A particle in a polyiamond of 46 triangles

·· ·· ▲A ▼B ▲C ▼D ▲E ▼F ▲G ▼H ▲I ··
·· ▲J ▼K ▲L ▼M ▲N ▼O ▲P ▼Q ▲R ▼S ▲T
▲U ▼V ▲W ▼X ▲Y ▼Z ▲a ▼b ▲c ▼d ▲e ··
▼f ▲g ▼h ▲i ▼j ▲k ▼l ▲m ▼n ·· ·· ··
·· ·· ·· ·· ▲o ▼p ▲q ▼r ▲s ▼t ·· ··

These equilateral triangles of side 1 are joined along their common edges. Bound the lowest eigenvalue λ₁ of the continuum −∇² with hard walls. Where is the particle?

Bounds are rounded outwards (lower ones down, upper ones up), and the tabulated levels μ are rounded down. Gaps come from the printed bounds.

The area is 23√3/2, so Faber–Krahn gives λ₁ ≥ 0.9121. Along the three lattice directions, chord lengths ℓ are at most (6, 5, 5) in a; (5, 5, 5) in k, l and m; (6, 5, 4) in K, L, M, N, P, X, Y, Z, b and c. Each chord costs at least π²/ℓ², |∇ψ|² is 2/3 of the three squared derivatives' sum, and no triangle, listed or not, has a smaller Σ1/ℓ² than the first, so λ₁ ≥ (2π²/3)(1/36 + 1/25 + 1/25) ≥ 0.7091.

Crouzeix–Raviart functions are linear on each triangle and match only at edge midpoints. Their lowest level μ obeys μu = 16u − 4s, where s sums u over the other edges of an edge's two triangles. By Collatz–Wielandt, the largest s/u for any positive u on the 58 inner edges bounds μ from below:

edge | u | s | s/u ≤
AB | 15 | 26 + 29 = 55 | 3.667
AK | 26 | 15 + 27 + 52 = 94 | 3.616
BC | 29 | 15 + 33 + 58 = 106 | 3.656
CD | 33 | 29 + 58 + 35 = 122 | 3.697
CM | 58 | 29 + 33 + 71 + 83 = 216 | 3.725
DE | 35 | 33 + 34 + 63 = 130 | 3.715
EF | 34 | 35 + 63 + 27 = 125 | 3.677
EO | 63 | 35 + 34 + 86 + 80 = 235 | 3.731
FG | 27 | 34 + 22 + 45 = 101 | 3.741
GH | 22 | 27 + 45 + 10 = 82 | 3.728
GQ | 45 | 27 + 22 + 69 + 50 = 168 | 3.734
HI | 10 | 22 + 15 = 37 | 3.700
IS | 15 | 10 + 32 + 13 = 55 | 3.667
JK | 27 | 26 + 23 + 52 = 101 | 3.741
JV | 23 | 27 + 19 + 39 = 85 | 3.696
KL | 52 | 26 + 27 + 71 + 71 = 195 | 3.750
LM | 71 | 58 + 52 + 71 + 83 = 264 | 3.719
LX | 71 | 52 + 71 + 62 + 81 = 266 | 3.747
MN | 83 | 58 + 71 + 86 + 96 = 311 | 3.747
NO | 86 | 63 + 83 + 96 + 80 = 322 | 3.745
NZ | 96 | 83 + 86 + 93 + 96 = 358 | 3.730
OP | 80 | 63 + 86 + 69 + 82 = 300 | 3.750
PQ | 69 | 45 + 80 + 82 + 50 = 257 | 3.725
Pb | 82 | 80 + 69 + 88 + 69 = 306 | 3.732
QR | 50 | 45 + 69 + 32 + 41 = 187 | 3.740
RS | 32 | 15 + 50 + 41 + 13 = 119 | 3.719
Rd | 41 | 50 + 32 + 47 + 24 = 153 | 3.732
ST | 13 | 15 + 32 = 47 | 3.616
UV | 19 | 23 + 8 + 39 = 70 | 3.685
Uf | 8 | 19 + 8 = 27 | 3.375
VW | 39 | 23 + 19 + 62 + 40 = 144 | 3.693
WX | 62 | 71 + 39 + 40 + 81 = 231 | 3.726
Wh | 40 | 39 + 62 + 21 + 28 = 150 | 3.750
XY | 81 | 71 + 62 + 93 + 75 = 301 | 3.717
YZ | 93 | 96 + 81 + 75 + 96 = 348 | 3.742
Yj | 75 | 81 + 93 + 44 + 62 = 280 | 3.734
Za | 96 | 96 + 93 + 88 + 83 = 360 | 3.750
ab | 88 | 82 + 96 + 83 + 69 = 330 | 3.750
al | 83 | 96 + 88 + 67 + 59 = 310 | 3.735
bc | 69 | 82 + 88 + 47 + 41 = 258 | 3.740
cd | 47 | 41 + 69 + 41 + 24 = 175 | 3.724
cn | 41 | 69 + 47 + 36 = 152 | 3.708
de | 24 | 41 + 47 = 88 | 3.667
fg | 8 | 8 + 21 = 29 | 3.625
gh | 21 | 40 + 8 + 28 = 76 | 3.620
hi | 28 | 40 + 21 + 44 = 105 | 3.750
ij | 44 | 75 + 28 + 62 = 165 | 3.750
jk | 62 | 75 + 44 + 67 + 46 = 232 | 3.742
kl | 67 | 83 + 62 + 46 + 59 = 250 | 3.732
kp | 46 | 62 + 67 + 19 + 23 = 171 | 3.718
lm | 59 | 83 + 67 + 36 + 35 = 221 | 3.746
mn | 36 | 41 + 59 + 35 = 135 | 3.750
mr | 35 | 59 + 36 + 20 + 16 = 131 | 3.743
op | 19 | 46 + 23 = 69 | 3.632
pq | 23 | 46 + 19 + 20 = 85 | 3.696
qr | 20 | 35 + 23 + 16 = 74 | 3.700
rs | 16 | 35 + 20 + 5 = 60 | 3.750
st | 5 | 16 | 3.200

So μ ≥ 16 − 4×15/4 = 1, from KL, OP, Wh, Za, ab, hi, ij, mn and rs. Liu's bound 1/λ₁ ≤ 1/μ + (0.1893h)² allows for what such functions miss on triangles of side h. With h = 1 it gives λ₁ ≥ 0.9654. From above, take a continuous piecewise linear ψ with these values on the lattice with h = 1/2, where dots lie on the wall:

             ·   ·   ·   ·   ·   ·   ·   ·   ·
           ·   4   6   7   7   7   6   4   2   ·
         ·   5  10  12  13  13  11   9   5   2   ·
       ·   6  11  15  17  18  16  13   9   4   1   ·
     ·   5  10  15  18  20  19  16  12   6   ·   ·   ·
   ·   4   8  13  16  19  19  17  13   7   2   ·
 ·   2   5   8  12  15  16  16  13   7   ·   ·   ·
   ·   2   4   6   8  10  12  11   6   ·
     ·   ·   ·   ·   ·   6   7   5   ·   ·   ·
                   ·   2   3   3   2   0   ·
                 ·   ·   ·   ·   ·   ·   ·

With Σψ² = 8069 and Σψψ′ = 22437 over neighbouring pairs, λ₁ ≤ 32(24207 − 22437)/(24207 + 22437) ≤ 1.215. On finer meshes, the same two methods give:

h | edges | μ | lower | upper | gap/upper | time
1/2 | 254 | 1.1213 | 1.110 | 1.203 | 7.7% | 9 ms
1/4 | 1060 | 1.141 | 1.138 | 1.172 | 2.9% | 20 ms
1/8 | 4328 | 1.149 | 1.148 | 1.162 | 1.2% | 80 ms
1/16 | 17488 | 1.1526 | 1.1524 | 1.1574 | 0.43% | 1.0 s (also bounding λ₂ to λ₅)

Given λ₂ ≥ 2.44 from the last mesh, Lehmann–Goerisch with 2817 quartic functions narrows this to 1.154851 ≤ λ₁ ≤ 1.154872.

From the largest down, the probabilities in the best trial state, and in brackets those of the Crouzeix–Raviart eigenvector at h = 1 (both uncertified), are Z 9.1% (8.7%), N 8.2% (7.5%), a 7.6% (7.7%), Y 6.8% (6.5%), O 6.1% (5.7%), b 6.1% (6.2%), P 5.8% (5.7%), M 5.3% (4.7%), X 5.2% (4.7%), L 4.5% (3.9%), l 4.3% (4.8%), j 3.2% (3.6%) and the other 34 together 27.8% (30.3%).